Which solvable potential comes closest to a potential that changes its power?

In the continuum in three dimensions, H = −∇² + V(r) (ħ = 1, mass ½), with V(r) = 30r³/(1 + r). With n radial nodes, bound the levels (n = 0, ℓ = 0), (n = 0, ℓ = 1), (n = 0, ℓ = 2) and (n = 1, ℓ = 1) by pointwise comparison with solvable potentials. Errors, in brackets, are relative to the kinetic energy.

Bounds are rounded outwards (lower ones down, upper ones up). Errors and the gap come from the printed numbers.

Let U be V plus the centrifugal term. If U − W ≥ c everywhere, min–max puts each level above c plus W's level, and U − W ≤ c puts it below. Each c is proved in interval arithmetic, for rounded parameters. Only some of the forms tried are listed. On each side the last is the best, leaving aside any that barely improves on a simpler one. Errors are measured from the middle of the node count's interval.

For n = 0, ℓ = 0, U = 30r³/(1 + r), and a validated node count gives 10.696 < E < 10.697, with a kinetic energy near 6.01.
- The oscillator form, W = s(s − 1)/r² + b²r², has the level b(4n + 2s + 1). With s = 1 and b = 3.87: W = 14.9769r² and U − W ≥ −1.344, tightest at r ≈ 0.62. Adding 3.87·3 ≈ 11.610 gives E ≥ 10.26 (7.3%).
- From below, the search found no gain from moving s away from 1 in the oscillator form.
- Pseudoharmonic, with s = 1.32 and b = 5.48: W = 0.4224/r² + 30.0304r² and U − W ≤ −6.064, tightest at r ≈ 0.39. Adding 5.48·3.64 ≈ 19.947 gives E ≤ 13.89 (53%).
- The trigonometric Rosen–Morse form, W = s(s − 1)α²/sin²(αr) − bα cot(αr), has the level −b²/(2n + 2s)² + α²(n + s)² inside a wall at π/α. With α = 2.3, s = 1.42 and b = 3.62: W = 3.154956/sin²(2.3r) − 8.326 cot(2.3r) and U − W ≤ 2.938, tightest at r ≈ 0.32 and 0.86. Adding 3.266² − (3.62/2.84)² ≈ 9.04203 gives E ≤ 11.99 (22%).
The gap is 29%. This is how far the two best curves lie from U:
r | 0.15 | 0.32 | 0.55 | 0.81 | 1.1
probability inside r | 2% | 15% | 50% | 85% | 98%
oscillator, below | 1.10 | 0.56 | 0.03 | 0.33 | 2.24
trigonometric Rosen–Morse, above | 7.27 | 0.002 | 0.56 | 0.07 | 5.37

For n = 0, ℓ = 1, U = 30r³/(1 + r) + 2/r², and a validated node count gives 18.699 < E < 18.700, with a kinetic energy near 10.4.
- Oscillator, with s = 2 and b = 4.1: W = 2/r² + 16.81r² and U − W ≥ −2.23, tightest at r ≈ 0.78. Adding 4.1·5 ≈ 20.500 gives E ≥ 18.27 (4.1%).
- Pseudoharmonic, with s = 2.62 and b = 5.48: W = 4.2444/r² + 30.0304r² and U − W ≤ −12.96, tightest at r ≈ 0.62. Adding 5.48·6.24 ≈ 34.20 gives E ≤ 21.3 (25%).
- Trigonometric Rosen–Morse, with α = 1.7, s = 2.63 and b = 9.25: W = 12.389141/sin²(1.7r) − 15.725 cot(1.7r) and U − W ≤ 2.369, tightest at r ≈ 0.49 and 1.0. Adding 4.471² − (9.25/5.26)² ≈ 16.897 gives E ≤ 19.27 (5.5%).

For n = 0, ℓ = 2, U = 30r³/(1 + r) + 6/r², and a validated node count gives 27.044 < E < 27.045, with a kinetic energy near 15.0.
- Oscillator, with s = 3 and b = 4.24: W = 6/r² + 17.9776r² and U − W ≥ −3.052, tightest at r ≈ 0.90. Adding 4.24·7 ≈ 29.680 gives E ≥ 26.62 (2.8%).
- Pseudoharmonic, with s = 3.84 and b = 5.48: W = 10.9056/r² + 30.0304r² and U − W ≤ −18.33, tightest at r ≈ 0.78. Adding 5.48·8.68 ≈ 47.57 gives E ≤ 29.3 (15%).
- Trigonometric Rosen–Morse, with α = 1.5, s = 3.67 and b = 13: W = 22.047525/sin²(1.5r) − 19.5 cot(1.5r) and U − W ≤ 0.26, tightest at r ≈ 0.60 and 1.1. Adding 5.505² − (13/7.34)² ≈ 27.168 gives E ≤ 27.43 (2.6%).

For n = 1, ℓ = 1, U = 30r³/(1 + r) + 2/r², and a validated node count gives 36.25 < E < 36.26, with a kinetic energy near 20.0.
- Oscillator, with s = 2 and b = 4.34: W = 2/r² + 18.8356r² and U − W ≥ −3.84, tightest at r ≈ 1.0. Adding 4.34·9 ≈ 39.06 gives E ≥ 35.2 (5.3%).
- Oscillator, with s = 2 and b = 5.48: W = 2/r² + 30.0304r² and U − W ≤ 0, tightest at r = 0. Adding 5.48·9 ≈ 49.32 gives E ≤ 49.4 (66%).
- Pseudoharmonic, with s = 2.62 and b = 5.48: W = 4.2444/r² + 30.0304r² and U − W ≤ −12.96, tightest at r ≈ 0.62. Adding 5.48·10.24 ≈ 56.12 gives E ≤ 43.2 (35%).
- Trigonometric Rosen–Morse, with α = 1.5, s = 2.81 and b = 13.8: W = 11.443725/sin²(1.5r) − 20.7 cot(1.5r) and U − W ≤ 8.34, tightest at r ≈ 0.43 and 1.3. Adding 5.715² − (13.8/7.62)² ≈ 29.38 gives E ≤ 37.8 (7.7%).

By these comparisons, the step from (n = 0, ℓ = 2) up to (n = 1, ℓ = 1) is between 7.7 and 11.2, which proves their order.